Vibrational levels v = 0 to 4 of ⁴⁴Ca¹²⁷I

The ²Σ⁺ state of ⁴⁴Ca¹²⁷I, not rotating and with electron spin ignored, is modelled in cm⁻¹ on the whole line by

H = −0.6248 d²/dx² + V, V = 19380y² − 600y³ + 900y⁴ + 1700y⁵ + 2300y⁶, y = 1 − e⁻ˣ < 1.

Here x = 1.1(r − 2.892) for a bond length r in Å, and the reduced mass 32.647 u gives the kinetic coefficient K = 0.6248. V was fitted to CCSD(T)/def2-TZVPP energies from 2.59 to 3.21 Å (rms error 0.2 cm⁻¹ about its unrounded minimum) and made to keep a single well outside that range; the rounded numbers define H.

Enclose the eigenvalues E₀ < … < E₄. Could a single Morse curve have these 5 levels? All claims are about this model, not about experiment.

Bounds, including derived ones and any figure marked "at least", are rounded outwards (lower ones down, upper ones up). Unless stated otherwise, widths and differences come from the printed numbers.

A lower bound on E₄ from a trial function needs one on E₅ first. The Morse curve M = 19400(y − 0.0004)² − 2 lies under V, since V − M ≈ 1.997 + 15.52y − 20y² − 600y³ + 900y⁴ + 1700y⁵ + 2300y⁶ is never negative for y ≤ 1 (Sturm's theorem). Its levels, 220.1038(v + ½) − 0.6248(v + ½)² − 2, are lower bounds by the min–max principle: E₀ ≥ 107.8, E₁ ≥ 326.7, E₂ ≥ 544.3, E₃ ≥ 760.7, E₄ ≥ 975.8 and E₅ ≥ 1189.6.

As trial functions take φ_v = exp(−(175.73 − v)x − 176.3e⁻ˣ) L_v^(351.46 − 2v)(352.6e⁻ˣ), with L a Laguerre polynomial. They are the eigenfunctions of a Morse curve close to 19420(y − 0.000397)², and their mean energies ε and variances σ² are rational. Kato's inequalities, ε − σ²/(β − ε) ≤ E_v ≤ ε + σ²/(ε − α) for E_(v−1) ≤ α < ε < β ≤ E_(v+1), pass each level's best bound so far to its neighbour. Going down, the first step is 978.15966 − 2.020/(1189.6 − 978.15966) for E₄. Going up from E₀ ≤ 109.9016, the first step is 328.76214 + 0.6564/218.86054 for E₁.

v | ε | σ² | lower | upper
0 | 109.90156 | 0.3608 | 109.8999 | 109.9016
1 | 328.76214 | 0.6564 | 328.7591 | 328.7652
2 | 546.41844 | 0.6007 | 546.4156 | 546.4212
3 | 762.88087 | 0.8853 | 762.8767 | 762.8850
4 | 978.15966 | 2.020 | 978.1501 | 978.1691

Lehmann's method uses all functions at once: if (H − λ)(H − 1189.6) is negative on a j-dimensional space, at least j levels lie between λ and 1189.6, and as at most 5 lie below that, E_(5−j) > λ. Take exp(−(171.73 + k)x − 176.3e⁻ˣ) for k = 0, …, N − 1, which span φ₀ to φ₄ at N = 5. With Ritz values from above, the widths, in parts per million of the fundamental (218.9 cm⁻¹), are as follows. The first row is the table above, and the others are taken before rounding. Only the first row's time includes optimizing the exponents.

functions | E₀ | E₁ | E₂ | E₃ | E₄ | time
one each | 7.8 | 28 | 26 | 38 | 87 | 600 ms
N = 5 | 0.0028 | 0.25 | 2.6 | 7.8 | 39 | 7 ms
N = 9 | <0.001 | <0.001 | <0.001 | <0.001 | 0.30 | 10 ms
N = 13 | <0.001 | <0.001 | <0.001 | <0.001 | <0.001 | 10 ms

Combining the same 5 functions divides the width by 2800 for E₀, and by 2.2 for E₄. For v = 1 and 2, ε is provably below E_v (by up to 0.00027), so the mean alone would have been a false upper bound. The best of these enclosures for ⁴⁴Ca¹²⁷I, rounded outwards, are:

v | E_v | E_v − 2E_(v−1) + E_(v−2)
0 | [109.90008, 109.90009] | –
1 | [328.76241, 328.76242] | –
2 | [546.41866, 546.41867] | [−1.20610, −1.20606]
3 | [762.87968, 762.87969] | [−1.19525, −1.19521]
4 | [978.15607, 978.15608] | [−1.18465, −1.18461]

A Morse spectrum has equal second differences, so these levels are not one. Extrapolating it from the lowest three gives 6E₂ − 8E₁ + 3E₀ for v = 4. That lies in [978.11284, 978.11301], and is too low by at least 0.043 cm⁻¹.

Gaps and ratios use the printed bounds unless stated. Intermediate decimals and uncertified values are each rounded from full precision.